Two-mode Dicke model of 2 qubits with a diamagnetic term

N = 2 qubits with Pauli matrices X, Y, Z couple to two untruncated modes through q = a + a†, q′ = b + b† and y = ΣXᵢ/√N. In units of a's quantum,
H = a†a + 4b†b + ΣZᵢ + 0.25q² + 0.25qy + 0.25q′y.
Enclose the ground energy E over all spin sectors, and ⟨q²⟩.

Bounds and percentage ranges are rounded outwards (lower ends down, upper ends up), and product states' energies are rounded up. Gaps and percentage errors come from the printed numbers.

With |A|² = A†A, a†a = |a − a†|²/4 + q²/4 − 1/2, so the commuting coordinates x = (q, q′, y) have the potential xᵀKx/4, with K = [2, 0, 0.5; 0, 4, 0.5; 0.5, 0.5, 0]. The qubits' splitting is Δ = 2. If their total spin were an oscillator (Holstein–Primakoff), the squared frequencies would be the eigenvalues of diag(1, 4, 2)(K + diag(0, 0, 2)), so z³ − 22z² + 101.5z − 116 = 0 and z ≈ 1.76, 4.07, 16.2. The unrounded roots estimate E as (Σ√z − 7)/2 − 2 ≈ −1.816943. A product state with ⟨X⟩ = 0, and each mode in its best Gaussian state, gives E ≤ −1.792893. Ritz's method on 9963 permutation-symmetric states about it gives E ≤ −1.816650, a gain of C ≈ 0.0238.

From below, subtract |A|²/4 for one operator A on each mode and each qubit, as if the ground state were a Gaussian in x.
For a: A = (a − a†) + 1.398q − 0.005q′ + 0.149y. Its commutator leaves (1.398 − 1)/2 = 0.199.
For b: A = 2(b − b†) − 0.009q + 1.996q′ + 0.168y. Its commutator leaves (3.992 − 4)/2 = −0.004.
For a qubit: A = −icY + 1.428(X − y/√2) + (0.208q + 0.118q′ + 1.409y)/√2. Its own X has the weight 1.428 + (1.409 − 1.428)/2 = 1.4185, so c = 2/1.4185 ≈ 1.40994 makes the commutator supply Z. In the sum over the group, Σ(X − y/√N)² = N − y² and its cross terms cancel, so the group costs 2(c² + 1.428²)/4 ≤ 2.013558.
Let W's rows be the linear forms in x that end each A. What is left of K is
K + diag(0, 0, 1.428²) − WᵀW = [0.002251, 0.00041, 0.000138; 0.00041, 0.002035, −0.000845; 0.000138, −0.000845, 0.003478].
That is positive semidefinite, with the nonzero pivots 0.0023, 0.0020, 0.0031, so E ≥ 0.199 − 0.004 − 2.013558 = −1.818558.

With more digits, and with parts of W left out:
restriction | lower bound | gap/C | time
no x in the modes' A (adiabatic) | −4.501 | 113 | 20 ms
W diagonal | −2.280 | 19 | 20 ms
no q or q′ in the qubits' A | −1.841 | 1.0 | 20 ms
no y in the modes' A | −1.847 | 1.3 | 20 ms
no restriction | −1.816719 | 0.0029 | 20 ms
The oscillator estimate is too low by 0.94% to 1.3% of C.

Re-optimized squares give H + 0.01q² ≥ −1.809493 and H − 0.01q² ≥ −1.824023. Subtracting E ≤ −1.81665 and dividing shows 0.7157 ≤ ⟨q²⟩ ≤ 0.7373 in the ground state, where a's vacuum has 1.

With one thing changed, and C taken afresh in each row:
change | product state's energy (⟨X⟩ = 0) | oscillator estimate | E | gap/C
mode–qubit couplings × 0.25 | −1.7928932 | −1.7943558 | [−1.7943553, −1.7943547] | 4.1e-4
× 0.5 | −1.7928932 | −1.7987749 | [−1.7987621, −1.7987578] | 7.3e-4
× 0.75 | −1.792893 | −1.806247 | [−1.806179, −1.806158] | 0.0016
× 1.5 | −1.79289 | −1.84919 | [−1.84790, −1.84751] | 0.0071
× 2 | −1.7928 | −1.8995 | [−1.8945, −1.8930] | 0.015
each N × 4 | −7.792893 | −7.816943 | [−7.816887, −7.816867] | 8.3e-4
each N × 20 | −39.7928932 | −39.8169432 | [−39.8169329, −39.8169280] | 2.0e-4